A wire network of eight cells at flux 1/10 per square

· · · · 1
· · 2 3 4
5 6 7 · ·
8 · · · ·

Equal digits mark the unit squares of one cell, and thin wires follow the cells' outlines. With f = 1/10 flux quanta per square, bound the lowest eigenvalue λ of (−i d/ds − a)², where a is the vector potential along a wire and junctions are Kirchhoff. In a superconductor, λ sets the Little–Parks shift of Tc.

Bounds are rounded outwards (lower ones down, upper ones up). Percentages come from the printed bounds.

From the picture's lower left corner, the junctions are at A(3, 3), B(4, 3), C(5, 3), D(1, 2), E(2, 2), F(3, 2), G(4, 2), H(0, 1), I(1, 1), J(2, 1). A ring of length P whose flux is δ from an integer costs at least (2πδ/P)². Share out each wire's kinetic energy among rings:

cells enclosed | wires | P | flux | level | share | share×level ≥
1 | BC BC′ | 4 | 1/10 | π²/400 | 1/2 | 0.0123
8 | HI HI′ | 4 | 1/10 | π²/400 | 1/2 | 0.0123
1, 4 | BC′ BG CG | 6 | 1/5 | π²/225 | 1/2 | 0.0219
2, 3 | AB AE BG EF FG | 6 | 1/5 | π²/225 | 1/2 | 0.0219
2, 7 | AE AF EJ FJ | 6 | 1/5 | π²/225 | 1/2 | 0.0219
3, 4 | AB AF BC CG FG | 6 | 1/5 | π²/225 | 1/2 | 0.0219
5, 6 | DE DH EJ HI IJ | 6 | 1/5 | π²/225 | 1/2 | 0.0219
5, 8 | DH DI HI′ | 6 | 1/5 | π²/225 | 1/2 | 0.0219
6, 7 | DE DI EF FJ IJ | 6 | 1/5 | π²/225 | 1/2 | 0.0219

No wire's shares may exceed 1 in all, and each wire collects share×level from every ring through it. The phase θ is for later.

wire | cells beside it | ℓ | θ = 2πf∫x dy | share used | cost per probability
AB | 3 | 1 | 0 | 1 | 0.0219 + 0.0219 = 0.0438
AE | 2 | 2 | −2π/5 | 1 | 0.0219 + 0.0219 = 0.0438
AF | 2, 3 | 1 | −3π/5 | 1 | 0.0219 + 0.0219 = 0.0438
BC | 1, 4 | 1 | 0 | 1 | 0.0123 + 0.0219 = 0.0342
BC′ | 1 | 3 | −π/5 | 1 | 0.0123 + 0.0219 = 0.0342
BG | 3, 4 | 1 | −4π/5 | 1 | 0.0219 + 0.0219 = 0.0438
CG | 4 | 2 | −π | 1 | 0.0219 + 0.0219 = 0.0438
DE | 6 | 1 | 0 | 1 | 0.0219 + 0.0219 = 0.0438
DH | 5 | 2 | 0 | 1 | 0.0219 + 0.0219 = 0.0438
DI | 5, 6 | 1 | −π/5 | 1 | 0.0219 + 0.0219 = 0.0438
EF | 2, 7 | 1 | 0 | 1 | 0.0219 + 0.0219 = 0.0438
EJ | 6, 7 | 1 | −2π/5 | 1 | 0.0219 + 0.0219 = 0.0438
FG | 3 | 1 | 0 | 1 | 0.0219 + 0.0219 = 0.0438
FJ | 7 | 2 | −3π/5 | 1 | 0.0219 + 0.0219 = 0.0438
HI | 5, 8 | 1 | 0 | 1 | 0.0123 + 0.0219 = 0.0342
HI′ | 8 | 3 | π/5 | 1 | 0.0123 + 0.0219 = 0.0342
IJ | 6 | 1 | 0 | 1 | 0.0219 + 0.0219 = 0.0438

The cheapest wire bounds the whole, so λ ≥ 0.0342, set by BC, BC′, HI and HI′. From above, London's trial state has constant modulus. If its phase winds (0, 0, 0, 0, 0, 0, 0, 0) times around the cells, its loop currents 2πj obey Kirchhoff's equations, with lengths as resistances and winding − flux as the source:

4j₁ − j₄ = −1/10
4j₂ − j₃ − j₇ = −1/10
−j₂ + 4j₃ − j₄ = −1/10
−j₁ − j₃ + 4j₄ = −1/10
4j₅ − j₆ − j₈ = −1/10
−j₅ + 4j₆ − j₇ = −1/10
−j₂ − j₆ + 4j₇ = −1/10
−j₅ + 4j₈ = −1/10

Thus j ≈ (−0.0366, −0.0497, −0.0490, −0.0464, −0.0464, −0.0490, −0.0497, −0.0366), and Σj×(right side) ≈ 0.03634. Times 4π², over the total length 25, this gives λ ≤ 0.05739. The windings (0, 0, 0, 0, 0, 0, 1, 0) give the next-lowest value, 0.3564.

Solving on each wire gives an exact count. The levels below k² number Σ⌊kℓ/π⌋ plus the negative pivots of the Hermitian matrix with diagonal Σ cot kℓ and off-diagonals −Σexp(iθ)/sin kℓ.

Here every kℓ is below π, so only the pivots count.

k | pivots, A to J | count
0.2388 | 10.1, 11.7, 4.57, 10.1, 11.9, 9.83, 2.47, 6.61, 5.17, 0.0033 | 0
0.2389 | 10.1, 11.7, 4.57, 10.1, 11.9, 9.82, 2.47, 6.61, 5.17, −0.0018 | 1

The count gives 0.057025 ≤ λ ≤ 0.057074. The rings reach 60% of that upper bound, and London's exceeds it by 0.55%.

The three methods at this and other fields:

flux f | rings' bound, best shares | λ | London's bound | windings
1/12 | 0.0254 | 0.0396 to 0.0397 | 0.0399 | (0, 0, 0, 0, 0, 0, 0, 0)
1/10 | 0.0365 | 0.057025 to 0.057074 | 0.0574 | (0, 0, 0, 0, 0, 0, 0, 0)
1/6 | 0.100 | 0.156 to 0.157 | 0.160 | (0, 0, 0, 0, 0, 0, 0, 0)
1/4 | 0.214 | 0.315 to 0.316 | 0.359 | (0, 0, 0, 0, 0, 0, 0, 0)
1/3 | 0.143 | 0.432 to 0.433 | 0.535 | (0, 0, 1, 0, 0, 1, 0, 0)
5/12 | 0.220 | 0.467 to 0.468 | 0.568 | (0, 0, 0, 1, 1, 0, 1, 0)
1/2 | 0.308 | 0.468 to 0.469 | 0.555 | (0, 1, 0, 1, 0, 1, 0, 1)